Order of two Bloch levels at Γ in a base-centred orthorhombic lattice with space group Ccce

A particle in the infinite continuum has H = −∇² + V, with

V = C₁ − 3 C₂ − 1.5 C₃
C₁ = cos 2z
C₂ = cos x sin y sin z
C₃ = sin x cos y sin 2z

The coordinates are the phases bᵢ·r of the conventional cell's reciprocal basis, so ∇² = ∂x² + 1.5∂y² + 0.5∂z², with energies in units of ħ²b₁²/2m. Reciprocal vectors G = (h, j, l) have integer entries with h + j even, and |G|² = h² + 1.5j² + 0.5l².

At Bloch vector k = (0, 0, 0), sector A is odd under (x, y, z) → (−x + π, y, z + π), (x, −y, z + π) and (x + π, y, −z). Sector B is even under (x + π, y, −z), and odd under (−x + π, y, z + π) and (x, −y, z + π). Bound their lowest levels, E_A and E_B, and Δ = E_B − E_A.

Bounds are rounded outwards (lower ones down, upper ones up), and each term in a sum's upper bound is rounded up. Percentages and bounds on Δ come from the printed numbers.

Term by term V ≥ −(1×1 + 3×1 + 1.5×1) = −5.5, and subdividing the cell proves V ≥ v = −4.01.

Sector A has symmetrized waves of kinetic energy 0.5, 2.5, 3, …, of which six are needed.

function | kinetic energy t | mean square
f₁ = sin z | 0.5 | 1/2
f₂ = cos x sin y | 2.5 | 1/4
f₃ = sin x cos y cos z | 3 | 1/8
f₄ = cos x sin y cos 2z | 4.5 | 1/8
f₅ = sin 3z | 4.5 | 1/2
f₆ = sin x cos y cos 3z | 7 | 1/8

C₁f₁ = −(1/2) f₁ + (1/2) f₅
C₂f₁ = (1/2) f₂ − (1/2) f₄
C₃f₁ = (1/2) f₃ − (1/2) f₆
Vf₁ = −0.5 f₁ − 1.5 f₂ − 0.75 f₃ + 1.5 f₄ + 0.5 f₅ + 0.75 f₆

So f₁ has energy θ = 0.5 − 0.5 = 0, and squared couplings (after normalization) w₂ = 1.5²/2 = 1.125, w₃ = 0.75²/4 = 0.140625, w₄ = 1.5²/4 = 0.5625, w₅ = 0.5² = 0.25 and w₆ = 0.75²/4 = 0.140625. Orthogonal to f₁, H ≥ t + v ≥ 2.5 − 4.01 = −1.51. By the Schur complement, any E below −1.51 with Σ w/(t + v − E) ≤ θ − E is a lower bound. At E = −2.17 the sum is 1.125/0.66 + 0.140625/1.16 + 0.8125/2.66 + 0.140625/5.16 ≤ 1.705 + 0.122 + 0.306 + 0.028 = 2.161, and θ − E = 2.17, so E_A ≥ −2.17. Temple's inequality gives nothing from f₁, since −1.51, the bound on the sector's second level, doesn't exceed θ. V averages 0 in f₂, so f₁ + u f₂ has energy (−1.5 u + 1.25 u²)/(1 + 0.5 u²), and u = 0.52 gives E_A ≤ −0.38.

Sector B starts at t = 0.5, 3, 4.5, …, of which five are needed.

function | t | mean square
g₁ = cos z | 0.5 | 1/2
g₂ = sin x cos y sin z | 3 | 1/8
g₃ = cos x sin y sin 2z | 4.5 | 1/8
g₄ = cos 3z | 4.5 | 1/2
g₅ = sin x cos y sin 3z | 7 | 1/8

C₁g₁ = (1/2) g₁ + (1/2) g₄
C₂g₁ = (1/2) g₃
C₃g₁ = (1/2) g₂ + (1/2) g₅
Vg₁ = 0.5 g₁ − 0.75 g₂ − 1.5 g₃ + 0.5 g₄ − 0.75 g₅

Here θ = 0.5 + 0.5 = 1, and w₂ = 0.75²/4 = 0.140625, w₃ = 1.5²/4 = 0.5625, w₄ = 0.5² = 0.25 and w₅ = 0.75²/4 = 0.140625. E must stay below 3 − 4.01 = −1.01. At E = −1.11 the sum is 0.140625/0.1 + 0.8125/1.6 + 0.140625/4.1 ≤ 1.407 + 0.508 + 0.035 = 1.950, and θ − E = 2.11, so E_B ≥ −1.11. Temple fails, as −1.01 ≤ θ. V averages 0 in g₃, so g₁ + u g₃ has energy (1 − 0.75 u + 1.125 u²)/(1 + 0.25 u²), and u = 0.41 gives E_B ≤ 0.85.

So far −0.73 ≤ Δ ≤ 3.02, which leaves the order open. Now let P project on a sector's n functions of least kinetic energy, listed above or not. Ritz's upper bound ignores the rest. Schur's lower bound keeps the couplings to them, but lowers V to −4.01 among them. Aronszajn's lowers W = V + 4.01 ≥ 0 to WP(PWP)⁻¹PW, and also bounds the second level, which Temple's inequality needs.

sector | n | Ritz (upper) | Schur | Aronszajn | Temple | (upper − best lower)/splitting | time
A | 1 | 0.00 | −2.17 | −1.85 | no bound | 137% | 4 ms
A | 3 | −0.42 | −1.20 | −1.04 | −2.14 | 46% | 4 ms
A | 7 | −0.706 | −0.766 | −0.762 | −0.825 | 4.1% | 4 ms
A | 17 | −0.7408 | −0.7429 | −0.7428 | −0.7494 | 0.15% | 5 ms
A | 38 | −0.742405 | −0.742426 | −0.742426 | −0.742572 | 0.0016% | 7 ms
B | 1 | 1.00 | −1.11 | −1.06 | no bound | 152% | 3 ms
B | 5 | 0.636 | 0.583 | 0.587 | 0.480 | 3.6% | 3 ms
B | 12 | 0.6136 | 0.6079 | 0.6082 | 0.5842 | 0.40% | 4 ms
B | 27 | 0.609710 | 0.609634 | 0.609636 | 0.608933 | 0.0055% | 5 ms
B | 63 | 0.60964681 | 0.60964639 | 0.60964639 | 0.60963941 | 3.1×10⁻⁵% | 10 ms

Hence 1.35205139 ≤ Δ ≤ 1.35207281, and A is lower. Among all the levels at this k (uncertified), E_A is band 2 and E_B is band 3.

First-order perturbation theory gives Δ = 1. Second order gives 0 − 1.125/2 − 0.140625/2.5 − 0.8125/4 − 0.140625/6.5 ≈ −0.844 for A, which is provably too low, by about 7.5% of |Δ|. For B it gives 1 − 0.140625/2.5 − 0.8125/4 − 0.140625/6.5 ≈ 0.719, which is provably too high, by about 8.1% of |Δ|.

Against E_B ≈ 0.60965, at n = 12 the Ritz value, 0.61357, is 0.00392 too high and the Schur bound, 0.60797, is 0.00168 too low. The omitted part of the state has mean kinetic energy 14 and mean potential −0.3 (uncertified), where the bound assumes −4.01. Giving every omitted function the least of their kinetic energies, 11, makes the Schur bound 0.60537, which multiplies its error by 2.5. Using the floor −5.5 instead makes the Schur bound 0.60682, which multiplies its error by 1.7.